TM gap above band 4 of a square photonic crystal of square rods, with plane group p4

Light in the plane of an infinite crystal obeys −∇²E = (2πν)² εE, for the field perpendicular to the plane, where ν is 1 over the vacuum wavelength. The cell is spanned by perpendicular vectors of length 1. With centres in fractional coordinates, ε = 6 in squares of side 0.14 (parallel to the axes) centred at (0.2, 0.6), (0.4, 0.2), (0.6, 0.8) and (0.8, 0.4); and ε = 1 elsewhere. Bound max ν₄(k) and min ν₅(k) over the Brillouin zone.

Bounds, including that on |k|, are rounded outwards (lower ones down, upper ones up). So are the percentages that bound gap/midgap, which come from the printed bounds on ν.

Wave vectors are listed in the reciprocal basis, so exp(2πi G·r) is periodic for integers G = (h, j), and |G|² = h² + j². The squares fill f = 4×0.14² ≈ 0.07840 of the cell. So ε has mean 1.392 and Fourier coefficients 5 × f F S, where F is the product of sin x/x at x = π × side × each Cartesian component of G, and S is the mean of exp(−2πi G·r) over the centres. These are the first few, with each entry calculated from unrounded values:

G | G² | F | S | coefficient
(1, 0) | 1 | 0.968 | −0.25 | −0.095
(1, 1) | 2 | 0.937 | −0.25 | −0.092
(2, 0) | 4 | 0.876 | −0.25 | −0.086
(2, 1) | 5 | 0.848 | 1 | 0.332
(1, 2) | 5 | 0.848 | −0.25 | −0.083
(2, 2) | 8 | 0.767 | −0.25 | −0.075
(3, 0) | 9 | 0.734 | −0.25 | −0.072

Write [g] for a function's matrix in the kept plane waves. Ritz's method, with [ε], gives upper bounds. By Cauchy–Schwarz, multiplication by a positive g is at least the operator that is [1/g]⁻¹ on those waves and 0 on the rest. Apply that to g = c − ε, with a constant c > 6. The omitted waves then decouple and see ε = c. So replacing [ε] by c − [1/g]⁻¹ gives lower bounds, so long as each omitted wave has |k + G|² ≥ cν².

Symmetry and time reversal leave 1/4 of the zone, a triangle with corners Γ = (0, 0), M = (1/2, 1/2) and M′ = (1/2, −1/2). There |k| ≤ 0.70711, so c = (least omitted |G| − 0.70711)²/1.06², rounded down, serves up to ν = 1.06. Where a coarse search puts the edges:

waves | next G² | c | ν₄ at X = (1/2, 0) | ν₅ at Γ | time
13 | 5 | 2.08 | ≤ 0.866, no lower bound | ≤ 0.954, no lower bound | 5 ms
45 | 16 | 9.65 | [0.758, 0.829] | [0.918, 0.943] | 11 ms
137 | 45 | 32 | [0.8107, 0.8170] | [0.9368, 0.9391] | 52 ms
349 | 113 | 87.6 | [0.8149, 0.8166] | [0.93824, 0.93873] | 0.5 s

With 349 waves, the symmetry points and corners have:

k | vacuum ν² | ν₄ | ν₅
Γ | 0, 1 (×4) | [0.751, 0.754] | [0.938, 0.939]
X = (1/2, 0) | 1/4 (×2), 5/4 (×4) | [0.814, 0.817] | [0.976, 0.978]
M | 1/2 (×4), 5/2 (×8) | [0.653, 0.655] | [0.997, 1.000]

The quadratic form is convex in k. So on a triangle, the top Ritz value in the centre's four lowest states is greatest at a corner, and bounds ν₄ from above. Five triangles give ν₄ ≤ 0.8887:

corners | its ν there
Γ, (1/4, 1/4), (1/2, 0) | 0.8157, 0.8454, 0.8407
Γ, (1/2, 0), (1/4, −1/4) | 0.8183, 0.8600, 0.8405
(1/4, −1/4), (1/2, −1/4), M′ | 0.8353, 0.7598, 0.6623
(1/4, −1/4), (1/2, 0), (1/2, −1/4) | 0.8130, 0.8642, 0.7685
(1/4, 1/4), M, (1/2, 0) | 0.8241, 0.6781, 0.8887

For ν₅, take the lower-bound form, replace it by its tangent in k at the centre, and add a large penalty, of rank four, on its own four lowest states there. The least eigenvalue is then at most ν₅², and concave in k, so it's least at a corner. Five triangles give ν₅ ≥ 0.8762:

corners | its ν there
Γ, (1/4, 0), (1/4, −1/4) | 0.8974, 0.9588, 0.9485
Γ, (1/4, 1/4), (1/2, 0) | 0.8762, 0.9402, 0.9417
(1/4, −1/4), (1/2, 0), M′ | 0.9625, 0.9065, 0.9633
(1/4, 0), (1/2, 0), (1/4, −1/4) | 0.9615, 0.9456, 0.9546
(1/4, 1/4), M, (1/2, 0) | 0.9628, 0.9633, 0.9091

Now bisect the worst cell repeatedly, each half keeping its parent's bound if that is better.

triangles | max ν₄ ≤ | min ν₅ ≥ | gap/midgap ≥ | time
1 + 1 | 1.0200 | 0.6232 | not proved | 0.1 s
5 + 5 | 0.8887 | 0.8762 | not proved | 0.7 s
20 + 20 | 0.8326 | 0.9365 | 11.7% | 2.4 s
80 + 80 | 0.8199 | 0.9382 | 13.4% | 9.9 s
240 + 80 | 0.8193 | 0.9382 | 13.5% | 14 s

So 0.8193 < ν < 0.9382 has no TM mode. Conversely ν₄ ≥ 0.8173 at (1/4, 1/8) and ν₅ ≤ 0.93873 at Γ, which encloses both edges and limits the ratio to 13.9%. Before rounding, the cutoff's uncertainty in those two levels makes up 86% of the enclosures' combined width. Those two Ritz states hold 71% and 15% of their electric energy where ε = 6.

TE modes fill this gap: band 4 runs from below 0.678 at M to above 1.021 at X = (1/2, 0).

With 145 waves and other sizes:

side | max ν₄ | min ν₅
0.11 | [0.896, 0.911] | [0.958, 0.962]
0.13 | [0.836, 0.849] | [0.943, 0.947]
0.15 | [0.783, 0.796] | [0.927, 0.931]
0.17 | [0.739, 0.752] | [0.909, 0.914]

Raising ε anywhere lowers every frequency, so 0.849 < ν < 0.927 stays free of TM modes even if each side errs independently by up to 0.01.